Casimir bounds for Cu₁₆ as a polyhedron of 4 triangles, 4 quadrilaterals and 4 hexagons

All 16 sites are Cu²⁺ (s = 1/2). H = Σ J Sᵢ·Sⱼ over 26 bonds (model values, cm⁻¹):
J = 60 on the path 1–2–…–16, 1–6, 1–7, 2–8, 3–8, 4–16, 5–12, 7–10, 9–15, 11–13, 11–15, 14–16
Bound E₀, the lowest of its 65,536 energies, by splitting H into solvable pieces.

Bounds are rounded outwards (lower ones down, upper ones up). Gaps, the slack and its shares come from the printed numbers.

If H is a sum of pieces, E₀ is at least the sum of their lowest eigenvalues. S(A) sums the spins on the sites A, so S(A)² = Σ s(s+1) + 2Σ Sᵢ·Sⱼ. Two such spins of sizes a and b, coupled to c (written a ⊗ b → c), have S(A)·S(B) = [c(c+1) − a(a+1) − b(b+1)]/2. Images are under the 4 symmetries generated by (1 2)(3 6)(4 5)(7 8)(9 10)(11 15)(12 16)(13 14) and (1 13)(2 14)(3 16)(6 12)(7 11)(8 15).

Minimizing each bond, E₀ ≥ −26×60×(1/2)×(1/2 + 1) = −1170. That would need S₇·S(1,6,8,10) = −4×0.75 = −3, below its minimum −1.5.

A star is a site with some of its neighbours. A linear program shares the couplings among stars:
  30 S₇·S(1,6,8,10) ≥ −30×(1/2)×(2 + 1) = −45; likewise S₈·S(2,3,7,9), S₁₁·S(10,12,13,15) and S₁₅·S(9,11,14,16)
  30 S₁·S(2,6,7) ≥ −30×(1/2)×(3/2 + 1) = −37.5; likewise S₂·S(1,3,8), S₁₃·S(11,12,14) and S₁₄·S(13,15,16)
  30 S₃·S(2,4,8) ≥ −30×(1/2)×(3/2 + 1) = −37.5; likewise S₆·S(1,5,7), S₁₂·S(5,11,13) and S₁₆·S(4,14,15)
  30 S₄·S(3,5,16) ≥ −30×(1/2)×(3/2 + 1) = −37.5; likewise S₅·S(4,6,12)
  30 S₉·S(8,10,15) ≥ −30×(1/2)×(3/2 + 1) = −37.5; likewise S₁₀·S(7,9,11)
Pairs in several pieces get their full J: 2×30 = 60 on 1–2, 1–6, 1–7, 3–4, 3–8, 4–5, 7–8, 7–10, 9–10 (and pairs equivalent by symmetry). So E₀ ≥ −4×45 − 4×37.5 − 4×37.5 − 2×37.5 − 2×37.5 = −630. No weights do better: ⟨Sᵢ·Sⱼ⟩ = −0.5 on 1–2, 1–6, 3–4; −0.25 on 1–7, 3–8, 4–5, 7–10; −0.75 on 7–8, 9–10 (and images) obeys all such inequalities at this energy. But it makes S(1,6,7)² = 2.25 + 2×(−0.5 − 2×0.25) = 0.25, below its minimum 0.75.

Adding triangles:
  30 S₇·S(1,6,8,10) ≥ −30×(1/2)×(2 + 1) = −45; likewise S₈·S(2,3,7,9), S₁₁·S(10,12,13,15) and S₁₅·S(9,11,14,16)
  30 S₄·S(3,5,16) ≥ −30×(1/2)×(3/2 + 1) = −37.5; likewise S₅·S(4,6,12)
  30 S₉·S(8,10,15) ≥ −30×(1/2)×(3/2 + 1) = −37.5; likewise S₁₀·S(7,9,11)
  30 S₁·S(2,6) ≥ −30×(1/2)×(1 + 1) = −30; likewise S₂·S(1,3), S₁₃·S(12,14) and S₁₄·S(13,16)
  15 S(1,6,7)² ≥ 15×(1/2)×(3/2) = 11.25; likewise S(2,3,8)², S(11,12,13)² and S(14,15,16)²
  30 S₄·S(3,16) ≥ −30×(1/2)×(1 + 1) = −30; likewise S₅·S(6,12)
Pairs in several pieces get their full J: 2×30 = 60 on 1–2, 1–6, 1–7, 3–4, 3–8, 4–5, 7–8, 7–10, 9–10 (and pairs equivalent by symmetry). Subtract the squares' s(s+1) terms, 180×0.75 = 135. So E₀ ≥ −4×45 − 2×37.5 − 2×37.5 − 4×30 + 4×11.25 − 2×30 − 135 = −600. Bicliques such as S(1,8)·S(2,7) gain nothing.

Any state's mean energy bounds E₀ from above. A collinear state with 2, 4, 6, 7, 9, 11, 12, 14 down frustrates 3–8, 6–7, 11–12, 15–16 and gives −22×15 + 4×15 = −270. In a coupled state Sᵢ acts as gᵢS(A) (projection theorem), with g = 1 at first. Joining A to B adds the energy K times the product S(A)·S(B), where K = Σ J gᵢgⱼ over the bonds between them:
  Align S(1,3) to 1: g = 1/2.
  Align S(8,10) to 1: g = 1/2.
  Align S(9,11) to 1: g = 1/2.
  Align S(12,14) to 1: g = 1/2.
  S(12,14) with S₁₃, 1 ⊗ 1/2 → 1/2: product (0.75 − 2 − 0.75)/2 = −1, K = 2×60×(1/2) = 60, energy −60; g scales by (2 − 1)/0.75 = 4/3 and −1/3.
  S(9,11) with S₁₅, 1 ⊗ 1/2 → 1/2: product (0.75 − 2 − 0.75)/2 = −1, K = 2×60×(1/2) = 60, energy −60; g scales by (2 − 1)/0.75 = 4/3 and −1/3.
  S₇ with S(9,11,15), 1/2 ⊗ 1/2 → 1: product (2 − 0.75 − 0.75)/2 = 0.25, K = 0, energy 0; g scales by 1/2 and 1/2.
  S(7,9,11,15) with S(8,10), 1 ⊗ 1 → 0: product (0 − 2 − 2)/2 = −2, K = 2×60×(1/2)×(1/2) + 3×60×(1/3)×(1/2) = 60, energy −120.
  S₄ with S(12,13,14), 1/2 ⊗ 1/2 → 1: product (2 − 0.75 − 0.75)/2 = 0.25, K = 0, energy 0; g scales by 1/2 and 1/2.
  S(4,12,13,14) with S₁₆, 1 ⊗ 1/2 → 1/2: product (0.75 − 2 − 0.75)/2 = −1, K = 60×(1/2) + 60×(1/3) = 50, energy −50; g scales by (2 − 1)/0.75 = 4/3 and −1/3.
  S(1,3) with S₂, 1 ⊗ 1/2 → 1/2: product (0.75 − 2 − 0.75)/2 = −1, K = 2×60×(1/2) = 60, energy −60; g scales by (2 − 1)/0.75 = 4/3 and −1/3.
  S(4,12,13,14,16) with S₆, 1/2 ⊗ 1/2 → 1: product (2 − 0.75 − 0.75)/2 = 0.25, K = 0, energy 0; g scales by 1/2 and 1/2.
  S(4,6,12,13,14,16) with S₅, 1 ⊗ 1/2 → 1/2: product (0.75 − 2 − 0.75)/2 = −1, K = 60×(1/3) + 60×(1/2) + 60×(2/9) = 190/3, energy −190/3; g scales by (2 − 1)/0.75 = 4/3 and −1/3.
  S(1,2,3) with S(4,5,6,12,13,14,16), 1/2 ⊗ 1/2 → 0: product (0 − 0.75 − 0.75)/2 = −0.75, K = 60×(2/3)×(2/3) + 60×(4/9)×(2/3) = 400/9, energy −100/3.
So E₀ ≤ −3×60 − 120 − 50 − 190/3 − 100/3 = −1340/3, with S = 0.

method | certified E₀ | relative gap to −500.00
26 bonds | ≥ −1170.00 | 134%
+ 92 stars | ≥ −630.00 | 26%
+ 4 triangles | ≥ −600.00 | 20%
+ 4 bicliques | ≥ −600.00 | 20%
+ mixtures of S(A)², S(B)², S(A)·S(B) on pairs, ≤ 6 connected sites, stars or bicliques (0.4 s) | ≥ −564.77 | 13%
SDP, ⟨O†O⟩ ≥ 0 for O linear in the spins (37 moments, <0.1 s) | ≥ −900.01 | 80%
SDP, O quadratic (1465 moments, 4 s) | ≥ −509.24 | 1.8%
collinear | ≤ −270.00 | 46%
coupled | ≤ −446.66 | 11%
matrix-product state (70 multiplets kept, S = 0, 1 s) | ≤ −500.00 | 0

Uncertified ⟨Sᵢ·Sⱼ⟩, averaged over images, in the matrix-product state (coupled state in brackets): −0.585 (−0.500) on 1–2, −0.252 (−0.417) on 1–6, −0.123 (0.000) on 1–7, −0.421 (−0.361) on 3–4, −0.210 (0.000) on 3–8, −0.314 (−0.333) on 4–5, −0.464 (−0.500) on 7–8, −0.366 (−0.417) on 7–10, −0.437 (−0.333) on 9–10. The last split's slack, −500 + 600 = 100, divides among its pieces by how far their means in that state (from unrounded correlations) exceed their minima:
piece | mean | minimum | share with images
30 S₇·S(1,6,8,10) | −34.9 | −45 | 40%
15 S(1,6,7)² | 16.2 | 11.25 | 20%
30 S₁·S(2,6) | −25.1 | −30 | 20%
30 S₄·S(3,16) | −25.3 | −30 | 9%
30 S₄·S(3,5,16) | −34.7 | −37.5 | 6%
30 S₉·S(8,10,15) | −35.0 | −37.5 | 5%